The lowest energy per electron in the attractive Hubbard model on a two-dimensional net with triangles, 10-rings and four sites per cell

Spin-½ electrons move on an infinite two-dimensional lattice with sites A, B, C and D in each cell. Each cell's bonds, with the far end's cell offset in brackets, are of four types:
  α: A–D, C–A(1,1)
  β: B–C, B–D
  γ: C–D
  δ: B–B(0,1)
Coordination numbers are 2 for A, 4 for B, and 3 for C and D.

  H = −Σ_bonds t T_ij + Σ_sites U d_i,

with T_ij = Σ_σ (c†_iσ c_jσ + h.c.), n_i = n_i↑ + n_i↓ and d_i = n_i↑ n_i↓. Here t = 1 and U = −8. What is the least x = x_c for which H + xN ≥ 0 at every electron number N? Then −x_c is the infimum of the energy per electron.

Bounds are rounded outwards (lower ones down, upper ones up), and Lanczos's values of Δ up. Percentages come from the printed bounds.

A lower bound on x_c. A pair of energy Δ shows that x_c ≥ −Δ/2. At wave vector k the one-electron levels solve ε⁴ + (2 cos k₂)ε³ − 5ε² + (2 − 6 cos k₂ + 2 cos(k₁ + k₂))ε + 2 + 2 cos k₁ − 2 cos(k₁ + k₂) + 2 cos(k₁ + 2k₂) = 0. Apply 2 c†_B↑ c†_B↓ + c†_C↑ c†_C↓ + c†_D↑ c†_D↓, summed over the cells R with phase exp(ik·R) at k = (0, 0), to the empty lattice. Lanczos's recursion from this state has the diagonal elements −8, −1.05, ≈−0.22708, ≈−1.5917, ≈−1.8968 and squared couplings 40/3, 10997/1200, ≈9.5601, ≈12.386. Numbers marked ≈ are rounded from exact fractions, which the later steps use. Two vectors give Δ = −4.525 − √(19321/1600 + 40/3) ≤ −9.5657, and further ones −9.7284, −9.7529 and −9.7599.
A larger basis has every configuration, up to translation, that H reaches in a few steps from a pair within one site. With 134 of them, the lowest Δ is about −9.766 at k = (0, 0), −9.508 at (0, π/2), −9.325 at (0, π), −9.459 at (2π/3, −2π/3), −9.410 at (2π/3, 2π/3), −9.744 at (π, 0) and −9.409 at (π, π). At k = (0, 0) the proved bounds are:
steps | configurations | x_c is at least
1 | 16 | 4.8025
2 | 36 | 4.8731
3 | 72 | 4.8818
4 | 134 | 4.8827
6 | 334 | 4.8828
Going on to 794 configurations adds nothing at this precision.
One electron at k = (0, 0) has energy at most −3.2360, so x_c ≥ 3.236, which is no better.

An upper bound. Spread the terms of one cell of H + xN over equivalent places in a cluster operator h, or in several (I, II, …). The whole is then a positive sum of symmetric copies of these, so if the empty state is lowest in each, it is an exact ground state. The table has the least x for which this was proved, with each type of term's total shared equally and with the shares optimized. In equal sharing, each of several clusters counts once for every symmetric copy that it has per cell. The equivalent sites are C ~ D. Sites are named by position, so B10 is site B of cell (1,0).
row | sites | bonds | equal weights | optimized | excess over 4.8828 | seconds
(a) | B00 C00; C00 D00; A00 D00; B00 B01 | 1β; 1γ; 1α; 1δ | 6.473 | 5.678 | 16% | 0.1
(b) | B00 C00 D00; A00 B00 D00; B00 C00 B01 | 2β 1γ; 1α 1β; 1β 1δ | 6.988 | 5.372 | 10% | 0.3
(c) | B00 C00 D00; C00 A11 D11; B00 C00 B01 | 2β 1γ; 2α; 1β 1δ | 7.296 | 5.363 | 9.8% | 0.3
(d) | A00 B00 C00 D00; B00 C00 D00 B01 | 1α 2β 1γ; 2β 1γ 1δ | 5.868 | 5.256 | 7.6% | 0.2
(e) | A00 B00 C00 D00 B01 | 1α 2β 1γ 1δ | 5.437 | 5.225 | 7.0% | 0.1
(f) | A00 B00 C00 D00 B01 D01 | 1α 3β 1γ 1δ | 5.572 | 5.214 | 6.8% | 0.4
(g) | B00 A01 B01 C01 D01 B02 | 1α 2β 1γ 2δ | 5.773 | 5.042 | 3.3% | 0.4
(h) | A00 B00 C00 D00 B01 C01 D01 | 1α 4β 2γ 1δ | 5.650 | 5.188 | 6.3% | 0.9
(i) | B00 A01 B01 C01 D01 B02 A12 | 2α 2β 1γ 2δ | 5.749 | 5.022 | 2.9% | 0.7

Row (a), with sites numbered from 1 as listed, has bonds β 12 in I, γ 12 in II, α 12 in III and δ 12 in IV. At x = 5.68, take
  h on I = −2 T_12 − 0.142 d_1 − 12.154 d_2 + 0.911 n_1 + 7.256 n_2.
  h on II = −T_12 − 4.438(d_1 + d_2)/2 + 3.398(n_1 + n_2)/2.
  h on III = −2 T_12 − 8 d_1 + 0.592 d_2 + 5.68 n_1 + 0.706 n_2.
  h on IV = −T_12 − 7.858(d_1 + d_2)/2 + 4.769(n_1 + n_2)/2.
With 1, 2, … electrons the lowest levels are all positive: about 0.33, 0.002, 2.63, 4.04 on I; 0.70, 0.001, 1.88, 2.36 on II; 0.002, 0.004, 3.18, 5.36 on III; 1.38, 0.001, 2.22, 1.68 on IV. So x_c ≤ 5.68. The table's 5.678 has a separate certificate, not shown, with less rounded coefficients.

Row (b) has bonds β 12 13, γ 23 in I, α 13, β 23 in II and β 12, δ 13 in III. At x = 5.38, take
  h on I = −0.512(T_12 + T_13)/2 − T_23 + 0.099 d_1 − 7.896(d_2 + d_3)/2 + 0.085 n_1 + 5.128(n_2 + n_3)/2.
  h on II = −2 T_13 − 0.416 T_23 − 8 d_1 + 0.074 d_2 − 3.9 d_3 + 5.38 n_1 + 0.079 n_2 + 2.974 n_3.
  h on III = −1.072 T_12 − T_13 − 8.462 d_1 + 0.289 d_3 − 4.204 d_2 + 4.924 n_1 + 0.292 n_3 + 2.658 n_2.
The levels are all positive: about 0.001, 0.002, 0.35, 0.60, 2.39, 2.63 on I; 0.001, 0.005, 0.34, 0.54, 4.39, 5.04 on II; 0.07, 0.007, 0.60, 0.96, 2.53, 3.37 on III. So x_c ≤ 5.38. The table's 5.372 has a separate certificate.

Row (e) has bonds α 14, β 23 24, γ 34, δ 25. At x = 5.23, take
  h = −2 T_14 − 0.799 T_23 − 1.201 T_24 − T_34 − T_25 − 8 d_1 − 8.436 d_2 + 0.436 d_5 − 5.943 d_3 − 10.057 d_4 + 5.23 n_1 + 5.004 n_2 + 0.226 n_5 + 3.794 n_3 + 6.666 n_4.
The levels are all positive: about 0.003, 0.007, 0.58, 1.01, 2.11, 2.62, 4.07, 4.98, 8.92, 9.84. So x_c ≤ 5.23. The table's 5.225 has a separate certificate.

Row (g) has bonds α 25, β 34 35, γ 45, δ 13 36. At x = 5.05, take
  h = −2 T_25 − 0.55 T_34 − 1.45 T_35 − T_45 − (T_13 + T_36)/2 − 8 d_2 − 0.903(d_1 + d_6)/2 − 7.097 d_3 − 3.596 d_4 − 12.404 d_5 + 5.05 n_2 + 0.76(n_1 + n_6)/2 + 4.29 n_3 + 2.363 n_4 + 7.737 n_5.
The levels are all positive: about 0.23, 0.008, 0.30, 0.27, 0.78, 0.72, 2.05, 1.99, 3.64, 3.77, 8.26, 8.40. So x_c ≤ 5.05. The table's 5.042 has a separate certificate.

Row (i) is best, and equal weights reach only 5.437. Result: 4.8828 ≤ x_c ≤ 5.022. So no larger complex can lie more than 0.1392 per electron below the best of the trial states. The upper bound comes from row (i), by a separate certificate that is not shown.